Stark shift of ClPS at 20 kV/cm

Treat ClPS as a rigid rotor with principal axes a, b and c, ignoring nuclear spin. Its calculated dipole (B3LYP/def2-TZVPPD) is 0.25 D along the a axis and 0.77 D along the b axis. With no angular momentum about the field, a state is a function of the field's direction n = (x, y, z) in the frame (a, b, c). In GHz, with its rounded rotational constants, a coupling of 0.5034 per D·kV/cm and L = −i n×∇ on the unit sphere,

H = 18.5 L_x² + 2.78 L_y² + 2.42 L_z² − 2.52x − 7.75y.

Bound its lowest eigenvalue E, and how well 20 kV/cm orients the dipole. All claims are about this model, not about experiment.

Bounds, including derived ones and any figure marked "at least", are rounded outwards (lower ones down, upper ones up), and the field term's minimum is rounded down. Gaps and percentages come from the printed bounds.

The field term alone gives E ≥ −8.14942. To use the kinetic energy, take Barta's bound E ≥ min Hψ/ψ with ψ = exp(k·n). The linear part of this local energy is (5.2k_x − 2.52)x + (20.92k_y − 7.75)y, when k_z = 0, and the rest is −18.5(n×k)_x² − 2.78(n×k)_y² − 2.42(n×k)_z². Cancelling the linear part, with k ≈ (0.485, 0.37, 0), proves E ≥ −3.20. The better choice k = (0.3, 0.3, 0) has

Hψ/ψ ≈ −0.96x − 1.474y − 0.218x² + 0.436xy − 0.218y² − 1.915z².

Add 1.92(x² + y² + z² − 1), which is zero, and complete the squares:

1.702(x + 0.128y − 0.282)² + 1.674(y − 0.4035)² + 0.0048z² − 2.328.

Done in exact fractions, this gives E ≥ −2.33.

From above, k = (0.4, 0.35, 0) has |⟨n⟩| = coth 2|k| − 1/(2|k|) = 0.330226, with |k| = 0.531507, and energy (0.330226/0.531507)(2.6·0.4² + 10.46·0.35² − 2.52·0.4 − 7.75·0.35). Hence E ≤ −1.256.

For a convergent ladder, keep the spherical harmonics up to J, and within the rest replace the field term by its minimum, about −8.14942. That lowers H and leaves only shell J + 1 coupled; higher shells lie above 2.42(J + 2)(J + 3) − 8.14942. At J = 0 the coupled levels solve E = −2.52²/[3(−2.949 − E)] − 7.75²/[3(12.771 − E)], the rest of shell 1 lies at 13.131, and the bound is the least of all these.

J | lower | Ritz (upper) | gap/|E| | time
0 | −3.8 | 0 | 299% | 5 ms
1 | −1.282 | −1.232 | 3.9% | 6 ms
2 | −1.27009 | −1.26968 | 0.032% | 6 ms
3 | −1.2700063 | −1.2700044 | 0.00015% | 7 ms
4 | −1.2700060 | −1.2700059 | 7.9×10⁻⁶% | 8 ms

So the exponentials miss E by 83% from below and 1.1% from above, and the ladder passes them at J = 1 and J = 2. Second-order perturbation theory, −(2.52²/5.2 + 7.75²/20.92)/3 = −1.3641, is too low by at least 0.094. Harmonic libration about the field, with quanta 6.280 and 16.64, gives half their sum less 8.14942, or 3.311, too high by at least 4.5. Taken alone, the dipole along a gives [−0.38628, −0.38627] and the dipole along b gives [−0.93336, −0.93335]; their sum is too low by at least 0.049.

E is concave in the field, and its slope against the relative field is −√(2.52² + 7.75²)⟨cos⟩, for the angle between dipole and field. At 19.8 and 20.2 kV/cm it is at least −1.24627 and −1.29394, against at most −1.27 midway. So (−1.24627 + 1.27)/0.01 ≤ √(2.52² + 7.75²)⟨cos⟩ ≤ (−1.27 + 1.29394)/0.01, and for ClPS ⟨cos⟩ lies in [0.2911, 0.2938]. The last Ritz state has ⟨n⟩ = (0.257, 0.224, 0), uncertified, for a dipole along (0.309, 0.951, 0). The next eigenvalue of this H, 5.2 above E without a field, lies in [4.897639, 4.897640] by the last row's matrices, which is 6.16764 to 6.16765 above it.

Gaps and ratios use the printed bounds unless stated. Intermediate decimals and uncertified values are each rounded from full precision, but the libration estimate uses the printed ones. The comparisons with E use the table's best bounds, which are tighter than the worked exponentials'.